Lehmann's bounds on three ¹Σ⁺ levels of LiHe₃⁷⁺ (line with spacings R, 2R/3 and R, R = 1 bohr)

Two electrons move in the continuum around fixed nuclei: He(1), Li, He(2) and He(3) lie on a line in that order, with spacings R, 2R/3 and R, where R = 1. In atomic units Ĥ = h₁ + h₂ + 1/r₁₂, with h = −∇²/2 − 2/r_He(1) − 3/r_Li − 2/r_He(2) − 2/r_He(3). Energies omit the nuclear repulsion, 6/0.6667 + 4/1 + 6/1 + 4/1.6667 + 6/1.6667 + 4/2.6667 ≈ 26.50. The point group is C∞v, of whose rotations about the z axis only multiples of 45° are used to sort the states. In the sector ¹Σ⁺ (totally symmetric), the levels are E₀ ≤ E₁ ≤ …, with each multiplet counted once. Enclose the lowest few together.

Energy bounds are rounded outwards (lower ones and ρ down, upper ones up), and certified gaps are rounded up. Heights above E₀ and their percentages come from the printed bounds.

The states of h below −2.87 are counted by the eigenvalues above 1 of its Birman–Schwinger kernel. Expanding that in 1540 Sturmians, with a bound on the rest, shows that eigenvalue number 16 is at most 0.956, so there are only 15: 7×σ + 3×π + δ. Gaussian orbitals |i⟩ approximate those, and 3×π + 4×σ + δ more allow for correlation. Bounds on their residuals prove h ≥ Σ eᵢ|i⟩⟨i| − 2.87(1 − P), where P projects on all 27. These are the main ones used below, with their radius about the centre of charge, their mean inverse distance from each kind of centre (which shows where they sit) and their e:

orbital | √⟨r²⟩ | ⟨1/r_He(1)⟩ | ⟨1/r_Li⟩ | ⟨1/r_He(2)⟩ | ⟨1/r_He(3)⟩ | e
1σ | 0.569 | 0.91 | 2.94 | 1.86 | 0.68 | −10.867
2σ | 1.01 | 1.00 | 1.33 | 1.73 | 1.13 | −7.653
3σ | 1.38 | 1.58 | 1.06 | 0.87 | 1.12 | −6.277
4σ | 1.4 | 0.87 | 1.20 | 1.28 | 1.43 | −4.943
5σ | 1.5 | 0.75 | 0.85 | 0.91 | 0.56 | −4.219
6σ | 2.2 | 0.77 | 0.60 | 0.53 | 0.54 | −3.068

Without repulsion a configuration has its bare energy, the sum of its e. A state with an electron outside P is only known to lie above −10.867 − 2.87 = −13.737, a ceiling on every bound from these orbitals. Bazley's projection restores part of the repulsion: by Cauchy–Schwarz, 1/r₁₂ is at least the operator that is (Q r₁₂ Q)⁻¹ on a set Q of configurations and 0 elsewhere, so that replacement lowers every level.

Alone in Q, a configuration is lifted by 1/⟨r₁₂⟩, which is less than its true ⟨1/r₁₂⟩, while the others stay at their bare energies. The lowest few are:

sector | configuration | bare | ⟨r₁₂⟩ | bare + 1/⟨r₁₂⟩ | ⟨1/r₁₂⟩
¹Σ⁺ | (1σ)² | −10.867 − 10.867 = −21.734 | 0.6997 | −20.30 | 1.92
¹Σ⁺ | 1σ 2σ | −10.867 − 7.653 = −18.520 | 0.9533 | −17.47 | 1.44
¹Σ⁺ | 1σ 3σ | −10.867 − 6.277 = −17.144 | 1.345 | −16.40 | 1.02
¹Σ⁺ | 1σ 4σ | −10.867 − 4.943 = −15.810 | 1.425 | −15.11 | 1.11
¹Σ⁺ | (2σ)² | −7.653 − 7.653 = −15.306 | 1.249 | −14.51 | 1.16
¹Σ⁺ | 1σ 5σ | −10.867 − 4.219 = −15.086 | 1.484 | −14.41 | 0.859
¹Σ⁺ | 1σ 6σ | −10.867 − 3.068 = −13.935 | 2.085 | −13.46 | 0.583

That projection supplies a ρ ≤ Eₙ. Take the lowest n Ritz functions ψ of K correlated Gaussians, with upper bounds λ and residuals r = (Ĥ − λ)ψ. If their matrix of (Ĥ − x)(Ĥ − ρ) has k negative eigenvalues, then at least k levels lie between x and ρ, so Eₙ₋ₖ > x. That is Lehmann's bound. Even with half its kinetic energy, h is certified to stay above −16.7. So with T the electrons' kinetic energy and any s > 0, Ĥ + c ≥ (T + s)/2 for c = 33.4 + s/2. Dividing the product by Ĥ + c gives a weighted bound, in which (ρ + c)μ takes the place of ‖r‖² when x is near λ, for a certified μ ≥ 2⟨r|(T + s)⁻¹|r⟩. For comparison, "one by one" estimates the gap from applying that to single functions from the top down, each taking as its ρ the better of the result for the level above and Bazley's bound on it.

¹Σ⁺ has 11·12/2 (σ⊗σ) + 6·7/2 (π⊗π) + 2·3/2 (δ⊗δ) = 90 configurations. With Q made from the lowest orbitals:

orbitals | size of Q | E₀ ≥ | E₁ ≥ | E₂ ≥ | E₃ ≥
1 | 1 | −20.305 | −18.520 | −17.144 | −15.810
2 | 3 | −20.279 | −17.461 | −17.144 | −15.810
3 | 6 | −20.240 | −17.450 | −16.338 | −15.810
5 | 7 | −20.228 | −17.450 | −16.338 | −15.810
7 | 16 | −20.188 | −17.367 | −16.322 | −14.960
15 | 35 | −20.172 | −17.358 | −16.293 | −14.957
21 | 61 | −20.129 | −17.311 | −16.283 | −14.843
27 | 90 | −20.069 | −17.289 | −16.239 | −14.812

Take n = 3, ρ = −14.812, s = 10 and c = 38.4. In brackets is each Ritz value's gap to its weighted lower bound, with both rounded outwards:

K | λ₀ | λ₁ | λ₂ | seconds
12 | −19.821 (3.627) | −16.926 (4.183) | −15.843 (4.746) | 0.2
24 | −19.899 (0.416) | −17.157 (1.721) | −16.078 (2.260) | 0.4
48 | −19.933 (0.090) | −17.208 (0.308) | −16.151 (0.696) | 1.2
96 | −19.940 (0.015) | −17.220 (0.055) | −16.168 (0.133) | 3.7
192 | −19.9412 (0.0020) | −17.2230 (0.0068) | −16.172 (0.017) | 15
384 | −19.94136 (0.00022) | −17.22332 (0.00069) | −16.1723 (0.0018) | 58

At K = 384, the certified gaps compare with the estimates from the matrix's diagonal alone:

level | ‖r‖²/(ρ − λ) | unweighted gap | μ(ρ + c)/(ρ − λ) | weighted gap | one by one
E₀ | 1.17/5.12936 ≈ 0.23 | 0.24 | 4.52×10⁻⁵·23.588/5.12936 ≈ 0.00021 | 0.00022 | 0.00035
E₁ | 1.03/2.41132 ≈ 0.43 | 0.43 | 6.99×10⁻⁵·23.588/2.41132 ≈ 0.00068 | 0.00069 | 0.0015
E₂ | 1.07/1.3603 ≈ 0.79 | 0.79 | 9.80×10⁻⁵·23.588/1.3603 ≈ 0.0017 | 0.0018 | 0.0017

level | leading configurations (uncertified) | best enclosure | height above E₀
E₀ | (1σ)² 98% | [−19.94158, −19.94136] | —
E₁ | 1σ 2σ 95% | [−17.22401, −17.22332] | [2.71735, 2.71826] (±0.017%)
E₂ | 1σ 3σ 96% | [−16.1741, −16.1723] | [3.76726, 3.76928] (±0.027%)